A stack of four layers of electrons and holes

Fermions with the Coulomb interaction fill parallel planes, each with density 1/(πr_s²) and a neutralizing background in that plane, with no tunnelling. In Hartree units, we bound the ground-state energy per particle, ε, for d = 10, 20 and 40.

Layer | Height z | Charge | r_s | Flavours | Principal masses
1 | 0 | −1 | 20 | 2 | 1
2 | d | 1 | 15 | 1 | 1
3 | 3d | 1 | 20 | 1 | 1
4 | 5d | −1 | 15 | 1 | 1, 2

Bounds on ε are rounded outwards (lower ones down, upper ones up). Gaps and the trial's gain come from the printed numbers.

A layer with ν flavours has kinetic energy at least t = 1/(ν m r_s²), and its Fermi sea has the exchange energy −8/(3π√ν r_s), with m the masses' geometric mean and exchange reduced by the ellipse. From above, each layer is independently a sea, a polarized sea or a crystal (a polarized determinant of Gaussians on a triangular lattice). Let x be its share of the particles.

Layer | Share x | t | Exchange | Best state | Kinetic | Potential
1 | 9/50 | 0.00125 | −0.0300 | crystal | 0.00592 | −0.05065
2 | 16/50 | 0.00444 | −0.0566 | crystal | 0.00890 | −0.06627
3 | 9/50 | 0.00250 | −0.0424 | crystal | 0.00592 | −0.05065
4 | 16/50 | 0.00314 | −0.0562 | crystal | 0.00789 | −0.06753
So Σxt = 0.00310 and ε ≤ −0.0535.

From below (Onsager, Lieb–Narnhofer), smear each charge of layer i, and its background, over a ball of radius Rᵢ, and let zᵢⱼ be the layers' distances. By Newton's theorem that can only lower repulsion, and leaves attraction alone if Rᵢ + Rⱼ ≤ zᵢⱼ. The smeared energy is positive, once the self-energies 3x/(5R) are added. A sheet's potential is −2πn|z|, so unsmearing the backgrounds costs xᵢ⟨|zᵢⱼ + h − h′| − zᵢⱼ⟩/r_s,j² for each ordered pair of layers, h and h′ being heights in their balls. Within a layer that's 18xR/(35r_s²). For hollow shells 3/5 and 18/35 become 1/2 and 2/3.

d = 10 | 1 | 2 | 3 | 4
R | 4.4 | 5.6 | 9.4 | 10.6
R/r_s | 0.22 | 0.37 | 0.47 | 0.71
self-energy | 0.02455 | 0.03429 | 0.01149 | 0.01811
own background | 0.00102 | 0.00410 | 0.00218 | 0.00775
Opposite charges about touch for 1–2 (4.4 + 5.6 ≤ 10) and 3–4 (9.4 + 10.6 ≤ 20). No two layers' balls overlap. So ε ≥ 0.00310 − 0.08844 − 0.01505, which certifies −0.1004.

d = 20 | 1 | 2 | 3 | 4
R | 9.4 | 10.6 | 21.6 | 16.2
R/r_s | 0.47 | 0.71 | 1.1 | 1.1
self-energy | 0.01149 | 0.01811 | 0.00500 | 0.01185
own background | 0.00218 | 0.00775 | 0.00500 | 0.01185
Opposite charges about touch for 1–2 (9.4 + 10.6 ≤ 20). No two layers' balls overlap. So ε ≥ 0.00310 − 0.04645 − 0.02678, which certifies −0.0702.

d = 40 | 1 | 2 | 3 | 4
R | 21.6 | 16.2 | 21.6 | 16.2
R/r_s | 1.1 | 1.1 | 1.1 | 1.1
self-energy | 0.00500 | 0.01185 | 0.00500 | 0.01185
own background | 0.00500 | 0.01185 | 0.00500 | 0.01185
No two layers' balls overlap. So ε ≥ 0.00310 − 0.03370 − 0.03370, which certifies −0.0643.

ε ≥ | d = 10 | d = 20 | d = 40
equal shells | −0.1094 (R = 5) | −0.0719 (R = 10) | −0.0676 (R = 14.2)
unequal shells | −0.0901 | −0.0695 | −0.0670
unequal balls | −0.1004 | −0.0702 | −0.0643
best gap/0.0566, the trial's gain over Σxt | 65% | 28% | 19%